The three lowest ³D levels of He, with all forces screened at κ = 0.005

Two electrons move in continuous space around a fixed nucleus of charge 2. In atomic units,
H = p₁²/2 + p₂²/2 − 2exp(−0.005r₁)/r₁ − 2exp(−0.005r₂)/r₂ + exp(−0.005r₁₂)/r₁₂.
The ³D sector has L = 2, even parity and antisymmetry in the positions of 1 and 2. Its continuum starts at E∞, the screened 1s energy of He⁺. Enclose its lowest levels E₁ ≤ E₂ ≤ E₃, relative to the binding energies Bₖ = E∞ − Eₖ, taking the bound on E₄ from a homotopy.

Bounds and the final ranges are rounded outwards (lower ends down, upper ends up), but Ritz values along the path to the nearest. Gaps, shortfalls and margins come from the printed numbers, unless stated otherwise.

The start. Dropping exp(−0.005r₁₂)/r₁₂ leaves H(0), two electrons in −2exp(−0.005r)/r. Counting nodes in interval arithmetic gives −1.990018719 ≤ E∞ ≤ −1.990018718. Every other orbital lies above −0.50, and twice that exceeds E∞, so below E∞ one electron stays in 1s. Screening raises a level by between 0 and 0.01:
orbital | Coulomb | screened ≥ | Coulomb + 0.01
3d | −0.22222 | −0.21236 | −0.21222
4d | −0.12500 | −0.11526 | −0.11500
5d | −0.08000 | −0.07042 | −0.07000
6d | −0.05556 | −0.04617 | −0.04556
7d | −0.04082 | −0.03165 | −0.03082
8d | −0.03125 | −0.02233 | −0.02125
9d | −0.02469 | −0.01604 | −0.01469
10d | −0.02000 | −0.01164 | −0.01000
11d | −0.01653 | −0.00847 | −0.00653
12d | −0.01389 | −0.00616 | −0.00389
13d | −0.01183 | −0.00444 | −0.00183
Adding E∞, the lowest ³D levels of H(0) are at least −2.20238 (1s3d), −2.10528 (1s4d), −2.06044 (1s5d), −2.03619 (1s6d), −2.02167 (1s7d), −2.01235 (1s8d), −2.00606 (1s9d), −2.00166 (1s10d), −1.99849 (1s11d), −1.99618 (1s12d) and −1.99446 (1s13d).

The homotopy. H(t) = H(0) + t exp(−0.005r₁₂)/r₁₂ increases with t, so a lower bound on a level holds for all later t. Each step picks a t at which level j is still under the known bound ρ on level j + 1, and bounds level j by Temple's inequality, Eⱼ ≥ ⟨H⟩ − σ²/(ρ − ⟨H⟩), for a function of 183 terms with variance σ². It starts from H(0)'s level 11, and rounds each bound down:
t | known | ⟨H(t)⟩ | σ² | new
0.195 | E₁₁ ≥ −1.99446 | −1.994538 | 4.31e-9 | E₁₀ ≥ −1.9946
0.37 | E₁₀ ≥ −1.9946 | −1.994740 | 1.31e-8 | E₉ ≥ −1.99484
0.535 | E₉ ≥ −1.99484 | −1.995004 | 2.32e-8 | E₈ ≥ −1.99515
0.69 | E₈ ≥ −1.99515 | −1.995353 | 3.26e-8 | E₇ ≥ −1.99552
0.845 | E₇ ≥ −1.99552 | −1.995695 | 3.98e-8 | E₆ ≥ −1.99593
0.99 | E₆ ≥ −1.99593 | −1.996173 | 4.41e-8 | E₅ ≥ −1.99636
1 | E₅ ≥ −1.99636 | −1.999498 | 8.86e-8 | E₄ ≥ −1.99953
So the index falls from 11 to 4, and that level's Ritz value at t = 1 is −1.99950.

The lowest Ritz values along the path, in the homotopy's space of 183 terms:
t | E₁ | E₂ | E₃ | E₄ | E₅
0 | −2.20237 | −2.10528 | −2.06044 | −2.03618 | −2.02166
0.25 | −2.15165 | −2.07729 | −2.04297 | −2.02443 | −2.01335
0.5 | −2.10779 | −2.05316 | −2.02797 | −2.01439 | −2.00631
0.75 | −2.07083 | −2.03291 | −2.01546 | −2.00608 | −2.00053
1 | −2.04078 | −2.01656 | −2.00545 | −1.99950 | −1.99602

Temple and Lehmann. Take the bound on E₄ as ρ = −1.99953. No level lies between E₃ and ρ, so (H − E₃)(H + 1.99953) ≥ 0. Any ψ with ⟨H⟩ < −1.99953 and variance σ² then gives E₃ ≥ ⟨H⟩ − σ²/(−1.99953 − ⟨H⟩). Temple's bound uses the third Rayleigh–Ritz function, and Lehmann's the function that maximizes the right-hand side, among
ψ = [w₂²P(Ω) + w₁w₂P(Ω − 2) + w₁²P(Ω − 4)] exp(−2r₁ − 0.15r₂) + [w₂²P(Ω − 2) + w₁w₂P(Ω − 3)] exp(−2r₁ − 2r₂) − (1 ↔ 2),
where wⱼ = xⱼ + iyⱼ, and each P(n) is any polynomial of degree n in r₁, r₂, r₁₂ (absent for n < 0). The table gives the Ritz upper bound, that function's variance, the two lower bounds, and the gap from Lehmann to Ritz.
Ω | terms | Ritz | σ² | Temple | Lehmann | gap/B₃ | seconds
1 | 4 | −0.019 | 1.34 | – | – | – | 0.02
2 | 12 | −2.0033 | 2.06e-5 | −2.0088 | −2.0063 | 0.19 | 0.09
3 | 28 | −2.00480 | 3.16e-5 | −2.0108 | −2.00559 | 0.051 | 0.2
4 | 57 | −2.00531 | 2.82e-5 | −2.0102 | −2.00555 | 0.016 | 0.4
5 | 103 | −2.005428 | 1.22e-5 | −2.0075 | −2.005508 | 0.0052 | 1
6 | 171 | −2.005443 | 3.63e-6 | −2.00606 | −2.005486 | 0.0028 | 2
Up to Ω = 1 the Ritz value exceeds −1.99953, so no lower bound is given. Interval arithmetic certifies −2.005486 ≤ E₃ ≤ −2.005443, and the upper bound gives the scale B₃ ≈ 0.01542.

A certificate of 10 terms:
ψ = (1 − 0.541r₂ − 0.00575r₁₂ + 0.0478r₂² + 0.000533r₂r₁₂ − 0.00103r₂³ + 0.00000693r₁r₂² − 0.0000108r₂²r₁₂ − 0.00000695r₁r₂r₁₂) w₂² exp(−2r₁ − 0.15r₂) + (−3.49r₂) w₂² exp(−2r₁ − 2r₂) − (1 ↔ 2)
has ⟨H⟩ ≈ −2.001775 and σ² ≈ 8.56e-6. Subtracting 8.56e-6/0.002245 gives E₃ ≥ −2.00559, which is 0.0095 B₃ short of the upper bound. Refitting without each term in turn, with unrounded coefficients, multiplies the shortfall by 1.0, 1.4, 1.1, 2.6, 1.1, 5.1, 1.0, 1.1, 1.0, 1.0.

Uncertified moments of three trial functions for E₃, where a cusp is the mean logarithmic slope of ψ at contact:
function | Ritz, Ω = 2 | Lehmann, Ω = 2 | Ritz, Ω = 6
⟨r₁⟩ = ⟨r₂⟩ | 24.43 | 24.30 | 17.76
⟨r₁₂⟩ | 48.11 | 47.86 | 34.77
⟨1/r₁₂⟩ | 0.02444 | 0.02292 | 0.03963
cusp in r₁ (Kato's value: −2) | −2.000 | −2.000 | −2.000

Level 2. The lower bound on E₃, rounded down, now serves as ρ = −2.0055, with
ψ = [w₂²P(Ω) + w₁w₂P(Ω − 2) + w₁²P(Ω − 4)] exp(−2r₁ − 0.19r₂) + [w₂²P(Ω − 2) + w₁w₂P(Ω − 3)] exp(−2r₁ − 2r₂) − (1 ↔ 2).
Ω | terms | Ritz | σ² | Temple | Lehmann | gap/B₂ | seconds
1 | 4 | −2.0139 | 4.49e-5 | −2.0193 | −2.0182 | 0.16 | 0.03
2 | 12 | −2.01598 | 5.27e-5 | −2.0211 | −2.01688 | 0.034 | 0.09
3 | 28 | −2.01647 | 4.56e-5 | −2.0207 | −2.01676 | 0.011 | 0.2
4 | 57 | −2.01654 | 2.31e-5 | −2.0187 | −2.01667 | 0.0049 | 0.4
5 | 103 | −2.016557 | 7.96e-6 | −2.01728 | −2.016639 | 0.0031 | 1
6 | 171 | −2.016559 | 2.09e-6 | −2.01675 | −2.016611 | 0.0020 | 2
So −2.016611 ≤ E₂ ≤ −2.016559, and the upper bound gives the scale B₂ ≈ 0.02654.

A certificate of 9 terms:
ψ = (r₂ + 0.02r₁₂ − 0.048r₂² − 0.02r₁r₂ + 0.02r₁r₁₂ − 0.00056r₁₂² − 0.0011r₂³ + 0.0011r₁r₂² − 0.0011r₁r₂r₁₂) w₂² exp(−2r₁ − 0.19r₂) − (1 ↔ 2)
has ⟨H⟩ ≈ −2.009902 and σ² ≈ 3.03e-5. Subtracting 3.03e-5/0.004402 gives E₂ ≥ −2.01679, which is 0.0087 B₂ short of the upper bound. Refitted without each term in turn, the shortfall grows by factors of 5.1, 1.1, 1.8, 1.1, 1.1, 1.1, 1.6, 1.1, 1.1.

Where the slack in E₂ is. By quadrature, each range of the larger distance holds these shares of the Ritz function's probability and variance:
max(r₁, r₂) | probability at Ω = 5 | σ² at Ω = 2 | σ² at Ω = 5
below 0.2 | < 0.1% | < 0.1% | 0.1%
0.2 to 2 | < 0.1% | 15.7% | 43.4%
2 to 20 | 39.5% | 73.8% | 42.9%
20 to 50 | 60.4% | 8.8% | 7.4%
above 50 | 0.1% | 1.7% | 6.2%

Level 1. The lower bound on E₂, rounded down, now serves as ρ = −2.0167, with
ψ = [w₂²P(Ω) + w₁w₂P(Ω − 2) + w₁²P(Ω − 4)] exp(−2r₁ − 0.56r₂) + [w₂²P(Ω − 2) + w₁w₂P(Ω − 3)] exp(−2r₁ − 2r₂) − (1 ↔ 2).
Ω | terms | Ritz | σ² | Temple | Lehmann | gap/B₁ | seconds
0 | 1 | −2.015 | 0.00404 | – | – | – | 0.01
1 | 4 | −2.0359 | 7.93e-4 | −2.078 | −2.061 | 0.49 | 0.02
2 | 12 | −2.0398 | 2.95e-4 | −2.053 | −2.0425 | 0.053 | 0.1
3 | 28 | −2.04065 | 7.22e-5 | −2.0437 | −2.04097 | 0.0063 | 0.2
4 | 57 | −2.040768 | 1.25e-5 | −2.04129 | −2.040802 | 6.7e-4 | 0.5
5 | 103 | −2.0407817 | 1.51e-6 | −2.040845 | −2.0407848 | 6.1e-5 | 1
6 | 171 | −2.04078300 | 1.53e-7 | −2.0407894 | −2.04078327 | 5.3e-6 | 2
Up to Ω = 0 the Ritz value exceeds −2.0167, so no lower bound is given. At Ω = 2, by the unrounded values, Lehmann gives up about 6.4e-4 in ⟨H⟩ to cut σ² from 2.95e-4 to 7.10e-5. So −2.04078327 ≤ E₁ ≤ −2.04078300, and the upper bound gives the scale B₁ ≈ 0.05076.

A certificate of 8 terms:
ψ = (1 + 0.25r₂ + 0.13r₁₂ − 0.034r₁r₂ + 0.034r₁r₁₂ − 0.013r₁₂² + 0.0062r₂³ + 0.00046r₁₂³) w₂² exp(−2r₁ − 0.56r₂) − (1 ↔ 2)
has ⟨H⟩ ≈ −2.040372 and σ² ≈ 2.32e-5. Subtracting 2.32e-5/0.023672 gives E₁ ≥ −2.04136, which is 0.011 B₁ short of the upper bound. Refitted without each term in turn, the shortfall grows by factors of 9.6, 5.3, 2.9, 3.3, 3.3, 1.8, 31, 1.5.

What mattered for E₁. With the space at Ω = 5 restricted in one way at a time, the unrounded bounds lie this far from the unrounded Ritz value at Ω = 6, in units of B₁:
restriction | terms | Ritz above | Lehmann below
full space | 103 | 2.4e-5 | 3.5e-5
without exp(−2r₁ − 2r₂) | 80 | 8.3e-5 | 3.8e-4
no r₁₂ in P | 46 | 7.5e-4 | 0.043
even powers of r₁₂ in P | 65 | 5.2e-5 | 0.0068
P linear in r₁₂ | 75 | 2.8e-5 | 7.9e-4
P quadratic in r₁₂ | 91 | 2.4e-5 | 6.6e-5
only the factor w₂² | 76 | 3.0e-5 | 6.5e-4

What the starting level buys:
start at t = 0 | steps in t | E₄ ≥ | margin over E₃'s upper bound, in B₃
E₄ ≥ −2.03619 | none | −2.03619 | too low
E₅ ≥ −2.02167 | 0.305 | −2.02227 | too low
E₆ ≥ −2.01235 | 0.275, 0.535 | −2.01347 | too low
E₇ ≥ −2.00606 | 0.25, 0.485, 0.71 | −2.00763 | too low
E₈ ≥ −2.00166 | 0.235, 0.45, 0.65, 0.85 | −2.00356 | 0.12
E₉ ≥ −1.99849 | 0.22, 0.42, 0.605, 0.79, 0.965 | −2.00059 | 0.31
E₁₀ ≥ −1.99618 | 0.205, 0.395, 0.57, 0.735, 0.9, 1 | −1.99955 | 0.38
E₁₁ ≥ −1.99446 | 0.195, 0.37, 0.535, 0.69, 0.845, 0.99, 1 | −1.99953 | 0.38

What follows. One unit of energy is about 27.211 eV, and the approximate values come from the lower ends. The last 2 columns show how far each lower bound falls short of the best upper one, divided by that level's scale.
k | Bₖ | ≈ Bₖ in eV | H(0) | Lehmann
1 | 0.05076428 to 0.05076456 | 1.38 | 3.2 | 5.3e-6
2 | 0.026540 to 0.026593 | 0.722 | 3.3 | 0.0020
3 | 0.015424 to 0.015468 | 0.420 | 3.6 | 0.0028
The fourth ³D level is bound by at most 0.0096.